Effective mass along ∇x from the ground state's density, in a rhombohedral lattice with space group R3m

In the infinite continuum, H = −∇² + (∇²√ρ)/√ρ has ground state √ρ, where

ρ = 1 − 0.15 C₁ + 0.15 C₂
C₁ = cos(x + z) + cos(y − z) + cos(x − y − z)
C₂ = sin(x − 2z) − sin(y + 2z) − sin(x − y + 2z)

The coordinates are the phases of the reciprocal basis vectors, in which ∇² = ∂x² + ∂x∂y + ∂y² + 0.25∂z². For small k along ∇x the lowest band is φ|k|². Bound φ = m/m*, which is also a mean-field condensate's superfluid fraction at this density.

Bounds are rounded outwards (lower ones down, upper ones up). Percentages come from the printed numbers.

For periodic u, the state √ρ exp(iκ(x + u)) has energy κ²J, where J = ⟨ρ|∇(x + u)|²⟩ is a mean over the cell. The best u is exact to order κ², so φ = min J. Subdividing the cell proves 0.2 ≤ ρ ≤ 1.8, so φ ≥ 0.2. By Cauchy–Schwarz, any conserved current also gives a lower bound. A uniform one gives φ ≥ 1/⟨1/ρ⟩ ≥ 0.91. At fixed x, ρ averages to 1, so no u(x) improves on φ ≤ 1.

Any u has a residual r = ∇·ρ∇(x + u), and correcting it would lower J by exactly ⟨r (−∇·ρ∇)⁻¹ r⟩. Replacing ρ there by its extremes puts the minimum between J − R/0.2 and J − R/1.8, where R = ⟨r (−∇²)⁻¹ r⟩. These 21 waves are needed, with −∇²f = tf:

wave | t | mean square
f₁ = sin(x + z) | 1.25 | 1/2
f₂ = sin(y − z) + sin(x − y − z) | 1.25 | 1
f₃ = cos(x − 2z) | 2 | 1/2
f₄ = cos(y + 2z) + cos(x − y + 2z) | 2 | 1
f₅ = cos(x + z) | 1.25 | 1/2
f₆ = cos(y − z) + cos(x − y − z) | 1.25 | 1
f₇ = sin(x − 2z) | 2 | 1/2
f₈ = sin(y + 2z) + sin(x − y + 2z) | 2 | 1
f₉ = cos 3z | 2.25 | 1/2
f₁₀ = sin(2x − y) + sin(x + y) | 3 | 1
f₁₁ = cos(2x − z) | 4.25 | 1/2
f₁₂ = cos(2y + z) + cos(2x − 2y + z) | 4.25 | 1
f₁₃ = sin(2x + 2z) | 5 | 1/2
f₁₄ = sin(2y − 2z) + sin(2x − 2y − 2z) | 5 | 1
f₁₅ = sin(x + 4z) | 5 | 1/2
f₁₆ = sin(y − 4z) + sin(x − y − 4z) | 5 | 1
f₁₇ = cos(2x − y + 3z) + cos(x + y + 3z) | 5.25 | 1
f₁₈ = cos(2x − y − 3z) + cos(x + y − 3z) | 5.25 | 1
f₁₉ = cos(x − 2y) cos 3z | 5.25 | 1/4
f₂₀ = sin(2x − 4z) | 8 | 1/2
f₂₁ = sin(2y + 4z) + sin(2x − 2y + 4z) | 8 | 1

∇x·∇C₁ = −f₁ − 0.5 f₂ and ∇x·∇C₂ = f₃ − 0.5 f₄. So u = 0 has r = 0.15 f₁ + 0.075 f₂ + 0.15 f₃ − 0.075 f₄ and R = 0.15²×(1/2)/1.25 + 0.075²×1/1.25 + 0.15²×(1/2)/2 + 0.075²×1/2 ≈ 0.02194, giving 0.890 ≤ φ ≤ 0.988, which gains nothing from below. Next vary u in f₁, f₂, f₃ and f₄.

−∇·(C₁∇f₁) = (1/2) f₈ + (3/4) f₁₀ + (5/4) f₁₃
−∇·(C₂∇f₁) = −(1/8) f₆ + (3/8) f₉ − (7/8) f₁₁ + (9/8) f₁₇
−∇·(C₁∇f₂) = f₇ − (1/2) f₈ + (3/4) f₁₀ + (5/4) f₁₄
−∇·(C₂∇f₂) = (1/4) f₅ + (1/8) f₆ − (3/4) f₉ + (7/8) f₁₂ − (9/8) f₁₈ − (9/4) f₁₉
−∇·(C₁∇f₃) = (1/2) f₆ + (3/4) f₉ + (5/4) f₁₁ + (3/2) f₁₈
−∇·(C₂∇f₃) = −(3/4) f₁₀ + (5/4) f₁₆ + 2 f₂₀
−∇·(C₁∇f₄) = f₅ + (1/2) f₆ + (3/2) f₉ + (5/4) f₁₂ + (3/2) f₁₇ + 3 f₁₉
−∇·(C₂∇f₄) = (3/4) f₁₀ − (5/2) f₁₅ + (5/4) f₁₆ − 2 f₂₁

With coefficients c₁, c₂, c₃ and c₄, J = 1 − 0.15 c₁ − 0.15 c₂ − 0.15 c₃ + 0.15 c₄ + 0.625 c₁² + 1.25 c₂² + c₃² + 2 c₄². Near its minimum, u = 0.12 f₁ + 0.06 f₂ + 0.07 f₃ − 0.04 f₄ has J ≈ 0.97810 and
r = 0.01 f₃ + 0.005 f₄ − 0.00825 f₅ + 0.003375 f₆ + 0.009 f₇ + 0.0045 f₈ − 0.001125 f₉ + 0.032625 f₁₀ + 0.028875 f₁₁ − 0.015375 f₁₂ + 0.0225 f₁₃ + 0.01125 f₁₄ − 0.015 f₁₅ − 0.005625 f₁₆ − 0.02925 f₁₇ + 0.025875 f₁₈ + 0.00225 f₁₉ − 0.021 f₂₀ − 0.012 f₂₁.
Then R ≈ 0.001054 (its largest parts being 34% from f₁₀, 15% from f₁₇ and 12% from f₁₈), so 0.9728 ≤ φ ≤ 0.9776. The best u has the symmetry of ∇x·∇ρ, and all such waves up to a cutoff give:

symmetrized waves in u | J ≤ | φ ≥ | φ ≤ | width/(1 − φ) | time
8 with t ≤ 2 | 0.9780 | 0.9731 | 0.9775 | 19% | 1 ms
25 with t ≤ 5 | 0.9774 | 0.9752 | 0.9771 | 8.2% | 1 ms
57 with t ≤ 9 | 0.97686 | 0.97670 | 0.97684 | 0.60% | 7 ms
134 with t ≤ 17 | 0.976814 | 0.976798 | 0.976812 | 0.060% | 13 ms
305 with t ≤ 30 | 0.97680894 | 0.97680814 | 0.97680886 | 0.0031% | 37 ms
555 with t ≤ 46.25 | 0.97680870 | 0.97680863 | 0.97680869 | 0.00026% | 87 ms

So 1.02374191 ≤ m*/m ≤ 1.02374198. Second order in ρ − 1 gives 1 − 0.02194, which is provably too high, by about 5.4% of 1 − φ. Along ∇z, φ lies in [0.9748, 0.9749], so that direction is heavier.

Changing the modulation gives:

ρ | second order | certified φ
1 − 0.075 C₁ + 0.075 C₂ | 0.9945 | [0.9944, 0.9945]
1 + 0.15 C₂ | 0.9916 | [0.9914, 0.9915]
1 − 0.15 C₁ | 0.9865 | [0.9862, 0.9863]